Weighted clusters for the spin-1/2 XY model on the floret pentagonal lattice, J = (−1, −1, −1), Δ = 0

Spins 1/2 sit on the infinite floret pentagonal lattice (the dual of the tiling 3⁴.6). Its 2D cell has nine sites (A, B1 to B6, C1, C2), and B2(0,−1) is B2 shifted by (0,−1) cells. Each cell's 15 bonds form three symmetry classes:
class 1, J₁ = −1: A–B1, A–B2(0,−1), A–B3, A–B4, A–B5(1,0), A–B6 (making six-arm stars)
class 2, J₂ = −1: B1–B2, B3–B4(−1,−1), B5–B6 (making dimers)
class 3, J₃ = −1: B1–C1, B2–C2, B3–C1(0,−1), B4–C2, B5–C1, B6–C2(−1,−1) (making three-arm stars)
H = Σ J (SˣᵢSˣⱼ + SʸᵢSʸⱼ + Δ SᶻᵢSᶻⱼ) counts each bond once, with Δ = 0 and ħ = 1. Bound the ground-state energy per site, e.

Bounds are rounded outwards (lower ones down, upper ones up), and a tiny safety margin can shift even round values. Unless stated otherwise, gaps and percentages come from the printed numbers.

Let t₁, t₂, t₃ be the means of ⟨SˣSˣ + SʸSʸ⟩ over each class and z₁, z₂, z₃ those of ⟨SᶻSᶻ⟩ over each class. Then e = −(2/3)t₁ − (1/3)t₂ − (2/3)t₃. One bond splits by its total Sᶻ, with levels −0.5, 0.5, 0. Term by term, e ≥ −(5/3) × 0.5 > −0.8334.

Any state bounds e from above. These repeat a unit along the given cell vectors, perhaps with commuting or disjoint gates on top, so that interval arithmetic can evaluate them on the infinite lattice.
optimized unit | repeated by | e ≤
nine unentangled spins | (1,0) (0,1) | −0.4166
nine spins with 15 commuting gates exp(−iθSᶻSᶻ), one a bond, in local axes | (1,0) (0,1) | −0.4569
one 15-site and one 12-site cluster | (1,2) (1,−1) | −0.4495
one 15-site and one 12-site cluster joined by six 4-site and one 3-site gate | (1,3) (1,0) | −0.4606

For Anderson's cluster bound, spread one cell's total couplings, −6 for t₁, −3 for t₂, −6 for t₃, 0 for z₁, 0 for z₂ and 0 for z₃, over the matching terms in a cluster, to make an operator W. Averaged over its symmetry copies, ⟨W⟩ = 9e in the ground state, so e ≥ λ/9 for its lowest eigenvalue λ. The weights can be tuned, and other terms added with weights that cancel over equivalent places, since neither changes that average. These are six of 50 clusters tried with tuned weights, each the best trade-off of bound and simplicity in its size range, except IV, picked as a weaker contrast:
I, B1 with its three neighbours and two further sites: B1, C1, B2, A, B5, B6
II, a pentagon with three of its eight neighbours: A, B1, B2, C2, B4, B6(1,1), B3(1,1), B6
III, a pentagon with five of its eight neighbours: A, B1, B2, C2, B4, B6(1,1), B3(1,1), C1, B5(1,0), B6
IV, C1 with its three neighbours and six further sites: C1, B1, B5, B3(0,1), B2, B6, B4(−1,0), A, A(−1,0), A(0,1)
V, a pentagon with seven of its eight neighbours: A, B1, B2, C2, B4, B6(1,1), B3(1,1), C1, B5(1,0), B6, A(0,1), B3
VI, a class-2 bond with its four neighbours and eight further sites: B1, B2, C1, C2, A, A(0,1), B4, B3(0,1), B5, B6(1,1), B6, B5(1,1), B5(1,0), B6(0,1)

The table has certified lower bounds on e, with the number of free weights in brackets. The gap is from a row's best bound to the best trial state's energy, relative to that energy's magnitude, 0.4606.
cluster | sites | bonds by class | equal weights | tuned weights | added pair terms | added four-site terms | gap | seconds
I | 6 | 2+2+2 | −0.5452 | −0.5300 (6) | −0.5257 (10) | none free | 14% | 0.2
II | 8 | 3+2+3 | −0.5206 | −0.5073 (10) | −0.5003 (26) | not run | 8.6% | 0.5
III | 10 | 4+2+4 | −0.5087 | −0.4947 (14) | −0.4901 (44) | not run | 6.4% | 2
IV | 10 | 6+3+3 | −0.5093 | −0.5033 (2) | −0.5001 (4) | not run | 8.6% | 0.4
V | 12 | 6+2+4 | −0.5074 | −0.4860 (18) | −0.4816 (72) | not run | 4.6% | 17
VI | 14 | 8+3+6 | −0.4997 | −0.4854 (12) | −0.4825 (38) | not run | 4.8% | 18
On V, tuned weights close 46% of the gap from −0.5074 and added pair terms 9.4%.

Number the sites of VI from 1 to 14. Each row's terms share its weight evenly.
for | terms | equal weight | mean in a ground state of that W | tuned weight
t₁ | 1–5, 2–6 | −1.5 | 0.257 | −4.4
t₁ | 5–7, 6–8 | −1.5 | 0.271 | −0.4
t₁ | 5–11, 6–12 | −1.5 | 0.251 | −0.8
t₁ | 5–13, 6–14 | −1.5 | 0.340 | −0.4
t₂ | 1–2 | −1 | 0.307 | −3.3
t₂ | 9–11, 10–12 | −2 | 0.376 | 0.3
t₃ | 1–3, 2–4 | −2 | 0.281 | −4.3
t₃ | 3–8, 4–7 | −2 | 0.327 | −0.3
t₃ | 3–9, 4–10 | −2 | 0.272 | −1.4
z₁ | 1–5, 2–6 | 0 | −0.039 | −1.5
z₁ | 5–7, 6–8 | 0 | −0.050 | 0.7
z₁ | 5–11, 6–12 | 0 | −0.044 | 0.2
z₁ | 5–13, 6–14 | 0 | −0.094 | 0.6
z₂ | 1–2 | 0 | −0.075 | −0.7
z₂ | 9–11, 10–12 | 0 | −0.135 | 0.7
z₃ | 1–3, 2–4 | 0 | −0.060 | −0.8
z₃ | 3–8, 4–7 | 0 | −0.092 | 1.2
z₃ | 3–9, 4–10 | 0 | −0.061 | −0.4
Equal weights let t₁ be 0.251 on 5–11 but 0.340 on the equivalent 5–13. Tuning gives these two terms the weights −0.40 and −0.20, and both means become 0.281 in a mixture of the tuned W's lowest states. For total Sᶻ = 0, 1, 2, 3, 4, W's lowest levels are −4.3685, −4.3500, −4.2722, −4.0826, −3.6965, and no other sector goes below the least of them. With these rounded weights, interval Cholesky factorization proves W ≥ −4.3685, so e ≥ −0.4854.

That optimum still tells apart operators that the lattice makes equivalent. Added terms equalize the sets (a), (b) and (c) in turn, each the best of up to four tried, using six of the 26 further free weights.
set | added terms | mean just before its turn | weight
(a) | SˣSˣ + SʸSʸ on 1–7, 2–8 | 0.232 | 0.38
(a) | SˣSˣ + SʸSʸ on 1–11, 2–12 | 0.226 | −1.08
(a) | SˣSˣ + SʸSʸ on 7–13, 8–14 | 0.247 | 0.7
(b) | Sᶻ₁Sᶻ₇, Sᶻ₂Sᶻ₈ | −0.005 | 0.34
(b) | Sᶻ₁Sᶻ₁₁, Sᶻ₂Sᶻ₁₂ | −0.011 | −0.7
(b) | Sᶻ₇Sᶻ₁₃, Sᶻ₈Sᶻ₁₄ | 0.010 | 0.36
(c) | SˣSˣ + SʸSʸ on 1–8, 2–7 | 0.234 | −0.12
(c) | SˣSˣ + SʸSʸ on 1–9, 2–10 | 0.234 | −0.29
(c) | SˣSˣ + SʸSʸ on 7–10, 8–9 | 0.252 | 0.41
The 18 earlier weights are now −3.9, −1.08, 0.15, −1.17, −3.38, 0.38, −3.3, −1.1, −1.6, −0.86, −0.08, 1.19, −0.25, −0.7, 0.7, 0.58, 0.02, −0.6. With this rounding, W ≥ −4.3535, so e ≥ −0.4838, a gain of 0.0016. With unrounded weights, the three steps bring 40.4%, 37.2% and 22.4% of the gain. The table's −0.4825 comes from a separate certificate, with all 38 free weights tuned to seven decimals.

The best lower bound is the table's entry for V with added pair terms, whose certificate isn't printed. So −0.4816 ≤ e ≤ −0.4606, which is 0.0440 to 0.0650 below the unentangled state's −0.4166. Quantum Monte Carlo on 900 sites at temperature 1/40 gives an uncertified −0.4643 ± 0.0002, 82% of the way from the lower bound to the upper.
uncertified mean | optimum of cluster V | best trial state | difference × coefficient in e
t₁ | 0.2760 | 0.2564 | 0.0131
t₂ | 0.3037 | 0.2935 | 0.0034
t₃ | 0.2945 | 0.2878 | 0.0045
z₁ | −0.0436 | −0.0316 | 0.0000
z₂ | −0.0669 | −0.0596 | 0.0000
z₃ | −0.0615 | −0.0575 | 0.0000
The last column adds up to 0.0210, which is cluster V's gap.

Retuning cluster V, without added terms, at other values of Δ gives these bounds, beside some of its uncertified means:
Δ | e ≥ | z₁ | z₂ | z₃
−0.6 | −0.5576 | −0.07 | −0.10 | −0.09
−0.4 | −0.5311 | −0.06 | −0.09 | −0.08
−0.2 | −0.5073 | −0.05 | −0.08 | −0.07
0.2 | −0.4672 | −0.04 | −0.06 | −0.06
0.4 | −0.4509 | −0.04 | −0.05 | −0.05
0.8 | −0.4256 | −0.03 | −0.03 | −0.03
Used as a trial state at another Δ, the original ground state has energy e + (−(2/3)z₁ − (1/3)z₂ − (2/3)z₃)(Δ), which can't be below that row's bound. Since e ≤ −0.4606, Δ = 0.8 gives (2/3)z₁ + (1/3)z₂ + (2/3)z₃ ≤ (−0.4256 + 0.4606)/(−0.8) ≤ −0.043 and Δ = −0.6 gives (2/3)z₁ + (1/3)z₂ + (2/3)z₃ ≥ (−0.5576 + 0.4606)/0.6 ≥ −0.162.